Sturmian bounds for H₆⁵⁺ as a piece of the face-centred cubic lattice

Nuclei 1–6, each of charge 1, are fixed at (0,2,0), (1,0,1), (1,1,0), (2,0,0), (2,1,1) and (3,2,1), in units of 1.5/√2. An electron in ℝ³, at distances r₁, …, r₆ from them, has H = −½Δ − 1/r₁ − … − 1/r₆ in atomic units. We enclose its ground energy E.

Bounds are rounded outwards (lower ones down, upper ones up), and the ratios Mv/v up for E's lower bound and down for its upper one. Gaps and percentages of −E come from the printed bounds.

The point group C₂ makes the sites within {1,6}, {2,4} and {3,5} equivalent. The table gives the distances Rᵢⱼ, the potential of the other charges Zⱼ, and ⟨H⟩ (rounded up) in each nucleus's own 1s orbital. Distances, overlaps and matrices are shown rounded, but used unrounded.
site | to 1 | to 2 | to 3 | to 4 | to 5 | to 6 | Σ Zⱼ/Rᵢⱼ | 1s energy
1 | 0 | 2.60 | 1.5 | 3 | 2.60 | 3.35 | 2.07 | −2.46
2 | 2.60 | 0 | 1.5 | 1.5 | 1.5 | 3 | 2.72 | −2.95
3 | 1.5 | 1.5 | 0 | 1.5 | 1.5 | 2.60 | 3.05 | −3.21
Site 3 gives E ≤ −3.21, and merging all 6 units of charge gives E ≥ −18.

In the inner product of −½Δ + k²/2, k/rᵢ = Σₙ Pᵢₙ/n, where Pᵢₙ projects on the n² Sturmians of shell n about site i (hydrogen orbitals, all with exponent k). So H ≥ −k²/2 exactly when K = Σ ZᵢPᵢₙ/n is at most k (Birman–Schwinger). Past shell N, replacing 1/n by 1/(N+1) raises K and gives a lower bound on E, while replacing it by 0 gives an upper bound. As Σₙ Pᵢₙ = 1, either leaves a finite matrix.

For N = 1, K ≤ 3 + ½Σ ZᵢPᵢ₁, and that sum's nonzero eigenvalues are those of Mᵢⱼ = S(Rᵢⱼ)Zⱼ, with the overlap S(R) = (1+kR)e^(−kR). For a positive v, the top one lies between the least and greatest (Mv)ᵢ/vᵢ (Collatz–Wielandt). At k = 3.6, S(1.5) = 0.029, S(2.60) = 0.00090 and the rest are under 0.0005. Here are M, with its columns summed over equivalent sites, and a v:
M | 1,6 | 2,4 | 3,5 | v | Mv/v
1 | 1.000 | 0.001 | 0.030 | 1 | 1.032
2 | 0.001 | 1.029 | 0.058 | 1 | 1.088
3 | 0.030 | 0.058 | 1.029 | 1 | 1.117
So K ≤ 3 + 1.117/2 ≤ 3.6, and E ≥ −6.48.
For the upper bound, K ≥ Σ ZᵢPᵢ₁. At k = 1.8, S(1.5) = 0.249, S(2.60) = 0.053, S(3) = 0.029 and S(3.35) = 0.017. Here are M, with its columns summed over equivalent sites, and a v:
M | 1,6 | 2,4 | 3,5 | v | Mv/v
1 | 1.017 | 0.082 | 0.302 | 3 | 1.883
2 | 0.082 | 1.249 | 0.497 | 6 | 1.869
3 | 0.302 | 0.497 | 1.249 | 7 | 1.804
So K reaches 1.804 ≥ 1.8, and E ≤ −1.62.

More shells, with k tuned, give these bounds in interval arithmetic. Only functions invariant under C₂ are needed, as the ground state is positive.
N | functions | tail 6/(N+1) | lower | upper | gap/(−E) | time
1 | 3 | 3 | −6.30 | −1.65 | 124% | 30 ms
2 | 15 | 2 | −4.27 | −2.60 | 45% | 10 ms
3 | 42 | 3/2 | −3.89 | −3.24 | 17% | 20 ms
4 | 90 | 6/5 | −3.80 | −3.56 | 6.4% | 20 ms
6 | 273 | 6/7 | −3.764 | −3.731 | 0.88% | 60 ms
8 | 612 | 2/3 | −3.758 | −3.745 | 0.35% | 0.3 s
12 | 1950 | 6/13 | −3.7548 | −3.7502 | 0.12% | 3.4 s
From N = 8 to 12 the gap falls like N^−2.6. The upper bound passes site 3's −3.21 by N = 3. An uncertified Ritz calculation in 294 Gaussians gives −3.7531.

A cut only misprices the weight beyond it. Here, uncertified, are the N = 12 trial state's weights ⟨Pᵢₙ⟩ in percent, the Gaussians' ⟨1/rᵢ⟩ = −∂E/∂Zᵢ, and the same derivative of the N = 2 lower bound.
site | n=1 | 2 | 3 | 4 | 5 | 6 | n>6 | ⟨1/rᵢ⟩ | at N=2
1 | 1.5 | 7.5 | 22.8 | 34.3 | 23.2 | 6.4 | 4.3 | 0.473 | 0.777
2 | 18.2 | 36.5 | 34.3 | 8.4 | 0.7 | 0.6 | 1.3 | 0.866 | 1.18
3 | 30.0 | 38.8 | 25.0 | 4.2 | 0.7 | 0.3 | 1.0 | 1.02 | 1.26
So ⟨−½Δ⟩ ≈ −3.753 + 2×0.473 + 2×0.866 + 2×1.02 ≈ 0.97. Cutting only some sites from 8 shells to 2 drops the lower bound from −3.758 to −4.088 for {1,6} (8.8% of −E), −3.812 for {2,4} (1.4%) and −3.791 for {3,5} (0.88%).

Taking one nucleus away, with the others fixed, releases its repulsion less the rise in E:
removed | N | new E | repulsion lost | net energy released
1 | 10 | [−3.3089, −3.3035] | [2.0679, 2.0680] | [1.616, 1.627]
2 | 8 | [−3.012, −2.999] | [2.7182, 2.7183] | [1.962, 1.981]
3 | 8 | [−2.915, −2.901] | [3.0515, 3.0516] | [2.197, 2.217]
Losing nucleus 3 provably releases most among these.